Building Bazley's bound for ¹Σ⁺, ³Σ⁺ and ³Π in HeH₃³⁺ (line with spacings R, 2R/3 and R, R = 1.5 bohr)

Two electrons move in the continuum around fixed nuclei: H(1), He, H(2) and H(3) lie on a line in that order, with spacings R, 2R/3 and R, where R = 1.5. In atomic units Ĥ = h₁ + h₂ + 1/r₁₂, with h = −∇²/2 − 1/r_H(1) − 2/r_He − 1/r_H(2) − 1/r_H(3). Energies omit the nuclear repulsion, 2/1 + 1/1.5 + 2/1.5 + 1/2.5 + 2/2.5 + 1/4 = 5.45. The point group is C∞v, of whose rotations about the z axis only multiples of 45° are used to sort the states. In each of the sectors ¹Σ⁺ (totally symmetric), ³Σ⁺ and ³Π (transforming like x), the levels are E₀ ≤ E₁ ≤ …, with each multiplet counted once. Which configurations carry the lower bound on E₀?

Bounds are rounded outwards (lower ones down, upper ones up). Gaps and percentages come from the printed numbers.

The states of h below −0.646 are counted by the eigenvalues above 1 of its Birman–Schwinger kernel. Expanding that in 2024 Sturmians, with a bound on the rest, shows that eigenvalue number 28 is at most 0.979, so there are only 27: 9×σ + 5×π + 3×δ + φ. Gaussian orbitals |i⟩ approximate those, and 3×π + 5×σ + δ more, marked °, allow for correlation. Bounds on their residuals prove h ≥ Σ eᵢ|i⟩⟨i| − 0.646(1 − P), where P projects on all 40. These are the main ones used below, with their radius about the centre of charge, their mean inverse distance from each kind of centre (which shows where they sit) and their e:

orbital | √⟨r²⟩ | ⟨1/r_H(1)⟩ | ⟨1/r_He⟩ | ⟨1/r_H(2)⟩ | ⟨1/r_H(3)⟩ | e
1σ | 0.864 | 0.63 | 2.02 | 1.12 | 0.43 | −4.085
2σ | 1.60 | 0.64 | 0.80 | 1.07 | 0.72 | −2.570
3σ | 2.17 | 0.92 | 0.72 | 0.55 | 0.61 | −2.046
1π | 1.77 | 0.48 | 0.73 | 0.66 | 0.40 | −1.884
4σ | 2.4 | 0.37 | 0.66 | 0.60 | 0.77 | −1.504
5σ | 2.6 | 0.54 | 0.51 | 0.66 | 0.40 | −1.365
2π | 2.6 | 0.43 | 0.46 | 0.47 | 0.44 | −1.278
1δ | 2.9 | 0.34 | 0.42 | 0.40 | 0.32 | −1.097
3π | 3.6 | 0.32 | 0.40 | 0.38 | 0.29 | −1.016
6σ | 4.0 | 0.45 | 0.39 | 0.31 | 0.25 | −0.992
6π° | 2.6 | 0.42 | 0.91 | 0.75 | 0.37 | −0.561
10σ° | 3.0 | 0.87 | 1.00 | 0.60 | 0.36 | −0.492
13σ° | 2.3 | 0.48 | 1.58 | 1.36 | 0.52 | −0.045

Without repulsion a configuration has its bare energy, the sum of its e. A state with an electron outside P is only known to lie above −4.085 − 0.646 = −4.731, a ceiling on every bound from these orbitals. Bazley's projection restores part of the repulsion: by Cauchy–Schwarz, 1/r₁₂ is at least the operator that is (Q r₁₂ Q)⁻¹ on a set Q of configurations and 0 elsewhere, so that replacement lowers every level. A bound is set either by an eigenvalue of the matrix inside Q or by something left outside. Q starts from the lowest configuration. Each later step adds the lowest one outside if that holds the bound down, and otherwise the one that gains most at that step. The first few give a certificate: with their bare energies D on a diagonal and a rounded matrix M ≥ Q r₁₂ Q, completing squares in D + M⁻¹ − x leaves as many negative ones as there are eigenvalues below x. That is done with the exact M⁻¹ and shown rounded, without terms under 0.0005, and rounding M and x can leave it a little below the table's row for the same configurations. The conclusions use each table's last row, and not these short certificates.

¹Σ⁺ has 14·15/2 (σ⊗σ) + 8·9/2 (π⊗π) + 4·5/2 (δ⊗δ) + 1·2/2 (φ⊗φ) = 152 configurations. From above, 256 correlated Gaussians give −7.0089, which leaves 1.1611 to recover from bare (1σ)².

added to Q | its bare energy | bound set by | E₀ ≥ | recovered
(1σ)² | −4.085 − 4.085 = −8.170 | Q's matrix | −7.215 | 82.2%
1σ 3σ | −4.085 − 2.046 = −6.131 | Q's matrix | −7.187 | 84.7%
1σ 4σ | −4.085 − 1.504 = −5.589 | Q's matrix | −7.178 | 85.4%
1σ 10σ° | −4.085 − 0.492 = −4.577 | Q's matrix | −7.171 | 86.0%
1σ 6σ | −4.085 − 0.992 = −5.077 | Q's matrix | −7.160 | 87.0%
(2σ)² | −2.570 − 2.570 = −5.140 | Q's matrix | −7.155 | 87.4%
(1π)² | −1.884 − 1.884 = −3.768 | Q's matrix | −7.150 | 87.8%
all 152 |  | Q's matrix | −7.075 | 94.3%

For the first three, with x = −7.18:

rows of M | rows of M⁻¹, to four decimals | diagonal of D + M⁻¹ − x
1.048  −0.299  −0.157 | 1.0084  0.1506  0.0748 | 0.0184
−0.299  2.083  −0.162 | 0.1506  0.5050  0.0432 | 1.5540
−0.157  −0.162  2.442 | 0.0748  0.0432  0.4172 | 2.0082

The quadratic form is about 2.008(v₃ + 0.037v₁ + 0.022v₂)² + 1.553(v₂ + 0.096v₁)² + 0.0013v₁². Outside Q nothing is below 1σ 2σ at −6.655, so E₀ ≥ −7.18, against the table's −7.178.

³Σ⁺ has 14·13/2 (σ⊗σ) + 8·7/2 (π⊗π) + 4·3/2 (δ⊗δ) = 125 configurations. From above, 256 correlated Gaussians give −6.0586, which leaves 0.5964 to recover from bare 1σ 2σ.

added to Q | its bare energy | bound set by | E₀ ≥ | recovered
1σ 2σ | −4.085 − 2.570 = −6.655 | 1σ 3σ | −6.131 | 87.9%
1σ 3σ | −4.085 − 2.046 = −6.131 | Q's matrix | −6.121 | 89.5%
2σ 3σ | −2.570 − 2.046 = −4.616 | Q's matrix | −6.107 | 91.9%
1σ 4σ | −4.085 − 1.504 = −5.589 | Q's matrix | −6.100 | 93.1%
1σ 5σ | −4.085 − 1.365 = −5.450 | Q's matrix | −6.095 | 93.9%
3σ 4σ | −2.046 − 1.504 = −3.550 | Q's matrix | −6.092 | 94.4%
1σ 13σ° | −4.085 − 0.045 = −4.130 | Q's matrix | −6.091 | 94.6%
all 125 |  | Q's matrix | −6.070 | 98.1%

For the first three, with x = −6.108:

rows of M | rows of M⁻¹, to four decimals | diagonal of D + M⁻¹ − x
1.870  −0.115  −0.416 | 0.5538  0.0313  0.0768 | 0.0068
−0.115  2.156  −0.050 | 0.0313  0.4658  0.0120 | 0.4428
−0.416  −0.050  3.020 | 0.0768  0.0120  0.3419 | 1.8339

The quadratic form is about 1.834(v₃ + 0.042v₁ + 0.007v₂)² + 0.443(v₂ + 0.070v₁)² + 0.0014v₁². Outside Q nothing is below 1σ 4σ at −5.589, so E₀ ≥ −6.108, against the table's −6.107.

³Π has 14·8 (σ⊗π) + 8·4 (π⊗δ) + 4·1 (δ⊗φ) = 148 configurations. From above, 256 correlated Gaussians give −5.3855, which leaves 0.5835 to recover from bare 1σ 1π.

added to Q | its bare energy | bound set by | E₀ ≥ | recovered
1σ 1π | −4.085 − 1.884 = −5.969 | Q's matrix | −5.442 | 90.3%
1σ 3π | −4.085 − 1.016 = −5.101 | Q's matrix | −5.432 | 92.0%
1σ 6π° | −4.085 − 0.561 = −4.646 | Q's matrix | −5.425 | 93.2%
3σ 1π | −2.046 − 1.884 = −3.930 | Q's matrix | −5.421 | 93.9%
1π 4σ | −1.884 − 1.504 = −3.388 | Q's matrix | −5.419 | 94.3%
2σ 2π | −2.570 − 1.278 = −3.848 | Q's matrix | −5.417 | 94.6%
1π 1δ | −1.884 − 1.097 = −2.981 | Q's matrix | −5.416 | 94.8%
all 148 |  | Q's matrix | −5.396 | 98.2%

For the first three, with x = −5.425:

rows of M | rows of M⁻¹, to four decimals | diagonal of D + M⁻¹ − x
1.896  −0.480  −0.226 | 0.5654  0.1040  0.0973 | 0.0214
−0.480  3.458  −0.908 | 0.1040  0.3420  0.1463 | 0.6660
−0.226  −0.908  2.284 | 0.0973  0.1463  0.5056 | 1.2846

The quadratic form is about 1.285(v₃ + 0.076v₁ + 0.114v₂)² + 0.649(v₂ + 0.143v₁)² + 0.0007v₁². Outside Q nothing is below 1σ 2π at −5.363, so E₀ ≥ −5.425.

Taking out of the full Q every configuration with an orbital of one symmetry lowers the bounds by:

orbitals | ¹Σ⁺ | ³Σ⁺ | ³Π
σ | 1.095 (to bare (1σ)²) | 0.585 (to bare 1σ 2σ) | 0.573 (to bare 1σ 1π)
π | 0.028 | 0.004 | 0.573 (to bare 1σ 1π)
δ | 0.001 | under 0.001 | 0.006
φ | under 0.001 | unused | under 0.001

The full bounds took 41 s. In the vector that attains each (uncertified), the slack comes from the projected repulsion and from replacing h by e. Those two parts reach from the unrounded bound up to that vector's own true energy, and so need not add up to the gap to the Gaussians' upper bound. That gap is also given relative to the ionization energy (the ion's ground energy, from a separate trial function, less this level's upper bound: −4.083 + 7.008 = 2.925 for ¹Σ⁺, −4.083 + 6.058 = 1.975 for ³Σ⁺, −4.083 + 5.385 = 1.302 for ³Π).

sector | leading weights | true − projected repulsion | ⟨h₁ + h₂⟩ − bare | gap
¹Σ⁺ | (1σ)² 0.968, 1σ 3σ 0.017, 1σ 2σ 0.0037 | 1.0853 − 1.0163 = 0.0690 | 0.0081 | 0.0661 (2.3%)
³Σ⁺ | 1σ 2σ 0.974, 1σ 4σ 0.0098, 1σ 3σ 0.0055 | 0.5605 − 0.5550 = 0.0055 | 0.0058 | 0.0114 (0.58%)
³Π | 1σ 1π 0.964, 1σ 3π 0.025, 1σ 6π° 0.0042 | 0.5428 − 0.5368 = 0.0060 | 0.0072 | 0.0105 (0.81%)